Weighted clusters for the spin-1/2 Heisenberg model on the square-octagon lattice with centred squares, J = (0.6, 0.5, 1)

Spins 1/2 sit on the infinite square-octagon lattice with centred squares. Its 2D cell has five sites (A1 to A4, B), and A3(0,−1) is A3 shifted by (0,−1) cells. Each cell's ten bonds form three symmetry classes:
class 1, J₁ = 0.6: A1–A2, A1–A4, A2–A3, A3–A4 (making squares)
class 2, J₂ = 0.5: A1–A3(0,−1), A2–A4(1,0) (making dimers)
class 3, J₃ = 1: A1–B, A2–B, A3–B, A4–B (spokes, making four-arm stars)
H = Σ J Sᵢ·Sⱼ counts each bond once, with ħ = 1. Bound the ground-state energy per site, e.

Bounds are rounded outwards (lower ones down, upper ones up). Unless stated otherwise, gaps and percentages come from the printed numbers.

Let c₁, c₂, c₃ be the means of ⟨S·S⟩ over each class. Then e = 0.48 c₁ + 0.2 c₂ + 0.8 c₃. Adding angular momenta shows c₂ ≥ −3/4 on a bond, 2c₁ + c₂ + c₃ ≥ −3/2 on a four-arm star (A1, A2, A4, B, A3(0,−1)) and c₁ + 2c₃ ≥ −3/4 on a triangle (A1, A4, B). Multiplying by 11/75, 4/75 and 28/75 and summing gives e ≥ −0.4700.

Any state bounds e from above. These repeat a unit along the given cell vectors, perhaps with commuting or disjoint gates on top, so that interval arithmetic can evaluate them on the infinite lattice.
optimized unit | repeated by | e ≤
ten unentangled spins | (1,1) (1,−1) | −0.2116
ten spins with 20 commuting gates exp(−iθSᶻSᶻ), one a bond, in local axes | (1,1) (1,−1) | −0.3067
one 10-site cluster | (1,1) (1,−1) | −0.3322
two 10-site clusters joined by five 4-site gates | (2,−2) (1,1) | −0.3384

For Anderson's cluster bound, spread one cell's total couplings, 2.4 for c₁, 1 for c₂ and 4 for c₃, over the matching terms in a cluster, to make an operator W. Averaged over its symmetry copies, ⟨W⟩ = 5e in the ground state, so e ≥ λ/5 for its lowest eigenvalue λ. The weights can be tuned, and other terms added with weights that cancel over equivalent places, since neither changes that average. These are six of 50 clusters tried with tuned weights, each the best trade-off of bound and simplicity in its size range, except V, picked as a weaker contrast:
I, A1 with its four neighbours and one further site: A1, B, A3(0,−1), A3, A2, A4
II, A1 with its four neighbours and three further sites: A1, B, A3(0,−1), A3, A2, A4, A2(−1,0), A4(1,0)
III, A1 with its four neighbours and six further sites: A1, B, A3(0,−1), A3, B(0,−1), A2, A4, A2(0,−1), A4(0,−1), A2(−1,0), A4(1,0)
IV, A1 with its four neighbours and eight further sites: A1, B, A3(0,−1), A3, B(0,−1), A2, A4, A1(0,−1), A1(0,1), A2(0,−1), A4(0,−1), A2(−1,0), A4(1,0)
V, B with its four neighbours and eight further sites: B, A1, A2, A3, A4, A1(0,1), A2(−1,0), A3(0,−1), A4(1,0), B(1,0), B(−1,0), B(0,1), B(0,−1)
VI, a class-2 bond with its six neighbours and eight further sites: A1, A3(0,−1), B, B(0,−1), A3, A1(0,−1), A1(0,1), A3(0,−2), A2, A4, A2(0,−1), A4(0,−1), A2(−1,0), A4(1,0), A2(−1,−1), A4(1,−1)

The table has certified lower bounds on e, with the number of free weights in brackets. The gap is from a row's best bound to the best trial state's energy, relative to that energy's magnitude, 0.3384.
cluster | sites | bonds by class | equal weights | tuned weights | added pair terms | added four-site terms | gap | seconds
I | 6 | 4+1+4 | −0.4323 | −0.3811 (3) | −0.3795 (4) | −0.3747 (9) | 11% | <0.1
II | 8 | 4+3+4 | −0.3793 | −0.3696 (4) | −0.3685 (9) | −0.3677 (61) | 8.7% | 0.4
III | 11 | 6+3+7 | −0.4197 | −0.3641 (7) | −0.3629 (16) | −0.3597 (116) | 6.3% | 13
IV | 13 | 8+4+8 | −0.3854 | −0.3620 (10) | −0.3595 (28) | not run | 6.2% | 3
V | 13 | 4+4+8 | −0.5496 | −0.3666 (1) | −0.3665 (2) | none free | 8.3% | 1
VI | 16 | 8+7+8 | −0.3672 | −0.3598 (5) | −0.3572 (16) | not run | 5.6% | 25
On VI, tuned weights close 26% of the gap from −0.3672 and added pair terms 9.0%. The 11 sites of III beat the 13 of V by 0.0068.

Number the sites of IV from 1 to 13. Each row's terms share its weight evenly.
for | terms | equal weight | mean in a ground state of that W | tuned weight
c₁ | 1–6, 1–7 | 0.6 | −0.060 | 1.165
c₁ | 3–10, 3–11 | 0.6 | −0.176 | 0.463
c₁ | 4–6, 4–7 | 0.6 | −0.136 | 0.747
c₁ | 8–10, 8–11 | 0.6 | −0.325 | 0.025
c₂ | 1–3 | 0.25 | −0.331 | 0.511
c₂ | 4–9 | 0.25 | −0.546 | 0.159
c₂ | 6–13, 7–12 | 0.5 | −0.632 | 0.33
c₃ | 1–2 | 0.5 | −0.437 | 0.977
c₃ | 2–4 | 0.5 | −0.275 | 0.678
c₃ | 2–6, 2–7 | 1 | −0.135 | 1.619
c₃ | 3–5 | 0.5 | −0.191 | 0.384
c₃ | 5–8 | 0.5 | −0.075 | 0.048
c₃ | 5–10, 5–11 | 1 | −0.348 | 0.294
Equal weights let c₃ be −0.437 on 1–2 but −0.075 on the equivalent 5–8. Tuning gives these two terms the weights 0.98 and 0.048, and both means become −0.241 in a mixture of the tuned W's lowest states. For total Sᶻ = 1/2, 3/2, 5/2, 7/2, 9/2, W's lowest levels are −1.8102, −1.8096, −1.7690, −1.6457, −1.1392, and no other sector goes below the least of them. With these rounded weights, interval Cholesky factorization proves W ≥ −1.8103, so e ≥ −0.3621. The table's −0.3620 comes from a separate certificate, with the weights tuned to seven decimals.

That optimum still tells apart operators that the lattice makes equivalent. Added terms equalize the sets (a), (b) and (c) in turn, each the best of up to four tried, using eight of the 18 further free weights.
set | added terms | mean just before its turn | weight
(a) | S·S on 3–12, 3–13 | −0.026 | 0.1
(a) | S·S on 9–12, 9–13 | −0.181 | −0.1
(b) | S·S on 1–10, 1–11 | 0.046 | 0.07
(b) | S·S on 1–12, 1–13 | 0.014 | 0.03
(b) | S·S on 3–6, 3–7 | 0.056 | 0.15
(b) | S·S on 4–12, 4–13 | 0.015 | −0.11
(b) | S·S on 6–9, 7–9 | 0.022 | −0.14
(c) | S·S on 1–4 | 0.201 | −0.11
(c) | S·S on 3–8 | 0.201 | −0.03
(c) | S·S on 6–7 | 0.216 | 0.08
(c) | S·S on 10–11 | 0.250 | 0.06
The 13 earlier weights are now 1.12, 0.6, 0.65, 0.03, 0.6, 0.13, 0.27, 0.97, 0.67, 1.54, 0.45, 0.04, 0.33. With this rounding, W ≥ −1.8017, so e ≥ −0.3604, a gain of 0.0017. With unrounded weights, the three steps bring 29%, 38% and 33% of the gain. The table's −0.3595 comes from a separate certificate, with all 28 free weights tuned to seven decimals.

The best lower bound is the table's entry for VI with added pair terms, whose certificate isn't printed. So −0.3572 ≤ e ≤ −0.3384, which is 0.1268 to 0.1456 below the unentangled state's −0.2116. Diagonalizing 20 sites with periods (2,0) (0,2) gives an uncertified −0.3552.
uncertified mean | optimum of cluster VI | best trial state | difference × coefficient in e
c₁ | −0.2078 | −0.2335 | −0.0123
c₂ | −0.3417 | −0.2206 | 0.0242
c₃ | −0.2364 | −0.2278 | 0.0069
The last column adds up to 0.0188, which is cluster VI's gap.

Retuning cluster IV, without added terms, at other values of J₂ gives these bounds, beside its uncertified means:
J₂ | e ≥ | c₁ | c₂ | c₃
−0.1 | −0.3224 | −0.25 | 0.08 | −0.25
0.1 | −0.3240 | −0.25 | −0.13 | −0.25
0.3 | −0.3379 | −0.24 | −0.23 | −0.24
0.7 | −0.3973 | −0.12 | −0.50 | −0.25
0.9 | −0.4395 | −0.09 | −0.55 | −0.25
1.3 | −0.5341 | −0.04 | −0.62 | −0.24
Used as a trial state at another J₂, the original ground state has energy e + (0.4 c₂)(J₂ − 0.5), which can't be below that row's bound. Since e ≤ −0.3384, J₂ = 1.3 gives c₂ ≥ (−0.5341 + 0.3384)/0.32 ≥ −0.612 and J₂ = 0.1 gives c₂ ≤ (−0.3240 + 0.3384)/(−0.16) ≤ −0.090.